Ground-state phase diagram of the 4-state Potts model on the square lattice

The infinite square lattice consists of the integer points (x, y), with metric R² = x² + y². Each site has one of 4 colours s, and H = Σ J δ(sᵢ, sⱼ), counting each pair once, with couplings labelled by symmetry class.

class | R² | example | pairs per site
1 | 1 | (0,0) to (1,0) | 2
2 | 2 | (0,0) to (1,1) | 2
4 | 5 | (0,0) to (2,1) | 4

Bound the ground-state energy per site, E₀, for all real J₁, J₂ and J₄.

With spatial averages P = ⟨δ(sᵢ, sⱼ)⟩, the energy per site is E = 2J₁P₁ + 2J₂P₂ + 4J₄P₄. An inequality that holds in every state of a small cluster can be averaged over all the cluster's symmetry images. That makes it a linear constraint on these moments in any configuration, periodic or not. Below, a, b, c, … are the values on a cluster's sites, in order, and brackets give the classes of their pairs.

On the right triangle a (0,0), b (1,0), c (0,1) [ab, ac in class 1; bc in 2], weights −1, 1, 1 give ⟨Σ N²⟩ = 3 − 4P₁ + 2P₂ ≥ 1, or L₁ = 1 − 2P₁ + P₂ ≥ 0. Here N is the total weight of the sites of one colour, and 4 integers with a given sum have the least Σ N² when as equal as possible.
On the triangle a (0,0), b (1,0), c (2,1) [ab in 1; bc in 2; ac in 4], weights 1, −1, 1 give ⟨Σ N²⟩ = 3 − 2P₁ − 2P₂ + 2P₄ ≥ 1, or L₂ = 1 − P₁ − P₂ + P₄ ≥ 0.
On (0,0), (2,1), (1,2) [bc in 2; ab, ac in 4], weights −1, 1, 1 give ⟨Σ N²⟩ = 3 + 2P₂ − 4P₄ ≥ 1, or L₃ = 1 + P₂ − 2P₄ ≥ 0.
On the sites of L₂, weights 1, 1, −1 give ⟨Σ N²⟩ = 3 + 2P₁ − 2P₂ − 2P₄ ≥ 1, or L₄ = 1 + P₁ − P₂ − P₄ ≥ 0.
On a (−1,−1), b (0,0), c (1,0), d (0,1) [bc, bd in 1; ab, cd in 2; ac, ad in 4], weights 1, −1, 1, 1 give ⟨Σ N²⟩ = 4 − 4P₁ + 4P₄ ≥ 1+1, or L₅ = 1 − 2P₁ + 2P₄ ≥ 0.
On the sites of L₅, weights −1, 1, 1, 1 give ⟨Σ N²⟩ = 4 + 4P₁ − 4P₄ ≥ 1+1, or L₆ = 1 + 2P₁ − 2P₄ ≥ 0.
On a (0,−1), b (2,−1), c (0,0), d (1,0), e (2,0), f (0,1), g (1,1), k (2,1), l (0,2), m (2,2), with [ab] for δ(a, b), add these lines, whose means follow the arrows:
  −([cd] + [de] + [fg] + [gk]) − 2[dg] → −6P₁
  −([ad] + [bd] + [gl] + [gm]) → −4P₂
  [ae] + [ag] + [bc] + [bg] + [ck] + [dl] + [dm] + [ef] + [fm] + [kl] → 10P₄
Over 4¹⁰ states the least sum is −4, so L₇ = 2 − 3P₁ − 2P₂ + 5P₄ ≥ 0.

These, with the obvious P₁ ≥ 0, P₂ ≥ 0 and P₄ ≥ 0, enclose a polytope with 10 vertices. As E is linear, its least value at a vertex bounds E₀ from below.

vertex | k with Lₖ = 0 | P₁ | P₂ | P₄ | E
I | 1, 2, 3, 4 | 1 | 1 | 1 | 2J₁ + 2J₂ + 4J₄
II | 1, 3 | 1/2 | 0 | 1/2 | J₁ + 2J₄
III | 2, 4, 7 | 0 | 1 | 0 | 2J₂
IV | 1, 5 | 1/2 | 0 | 0 | J₁
V | 4, 6 | 0 | 1/2 | 1/2 | J₂ + 2J₄
VI | 1, 2, 5, 7 | 3/4 | 1/2 | 1/4 | (3J₁ + 2J₂ + 2J₄)/2
VII | 3, 4, 6 | 1/4 | 1/2 | 3/4 | (J₁ + 2J₂ + 6J₄)/2
VIII | 3, 6 | 0 | 0 | 1/2 | 2J₄
IX | – | 0 | 0 | 0 | 0
X | 5, 7 | 1/2 | 1/4 | 0 | (2J₁ + J₂)/2

Periodic structures realize these:
I: colour 1 everywhere.
II: colour 1 where y ≡ 0 mod 2; otherwise colour 2 (2-site cell).
III: colour 1 where x + y ≡ 0 mod 2; otherwise colour 2 (2-site √2×√2 cell).
IV: colour 1 where y ≡ 0 mod 3; colour 2 for 2; otherwise colour 3 (3-site cell).
V: colour 1 where x − y ≡ 0 mod 3; colour 2 for 2; otherwise colour 3 (3-site cell).
VI: colour 1 where y ≡ 0, 1 mod 4; otherwise colour 2 (4-site cell).
VII: colour 1 where 2x + y ≡ 0, 1 mod 4; otherwise colour 2 (4-site cell).
VIII: colour 1 where 2x + y ≡ 0 mod 4; colour 2 for 1; colour 3 for 2; otherwise colour 4 (4-site cell).
IX: colour 1 at (0,0); colour 2 at (1,0); colour 3 at (1,1); otherwise colour 4, with periods (2,0), (0,2) (4-site 2×2 cell).
X: colour 1 at (0,0), (3,0), (0,3), (3,3); colour 2 at (1,0), (2,0), (1,1), (2,1); colour 3 at (0,1), (3,1), (0,2), (3,2); otherwise colour 4, with periods (4,0), (0,4) (16-site 4×4 cell).

As all 10 are realized, the bound is always exact. A realized vertex is a ground state wherever no adjacent vertex (in brackets) is lower, for example:
IV: J₄ ≥ 0 (II), J₁ + 2J₂ + 2J₄ ≥ 0 (VI), J₁ ≤ 0 (IX), J₂ ≥ 0 (X).
V: J₂ ≥ 2J₄ (III), J₁ + 2J₄ ≥ 0 (VII), J₂ ≤ 0 (VIII).
VI: J₁ + 2J₂ + 6J₄ ≥ 0 (I), 2J₂ ≥ 3J₁ + 2J₄ (III), J₁ + 2J₂ + 2J₄ ≤ 0 (IV), J₁ + J₂ + 2J₄ ≤ 0 (X).
VII: 3J₁ + 2J₂ + 2J₄ ≥ 0 (I), J₁ + 2J₄ ≤ 0 (V), J₁ + 2J₂ + 2J₄ ≤ 0 (VIII).
VIII: J₁ ≥ 0 (II), J₂ ≥ 0 (V), J₁ + 2J₂ + 2J₄ ≥ 0 (VII), J₄ ≤ 0 (IX).
IX: J₂ ≥ 0 (III), J₁ ≥ 0 (IV), J₄ ≥ 0 (VIII).
X: 3J₂ ≥ 2J₁ (III), J₂ ≤ 0 (IV), J₁ + J₂ + 2J₄ ≥ 0 (VI).

The last table starts from the box in which each moment has its own range, and admits the Lₖ by cluster size. It counts the region's vertices and those that a structure realizes. The searches whose results were kept took 1 s.

inequalities | vertices | realized | relative volume
none | 8 | 3 | 2.87
up to 3 sites | 8 | 6 | 1.03
up to 4 sites | 10 | 9 | 1.01
up to 10 sites | 10 | 10 | 1.00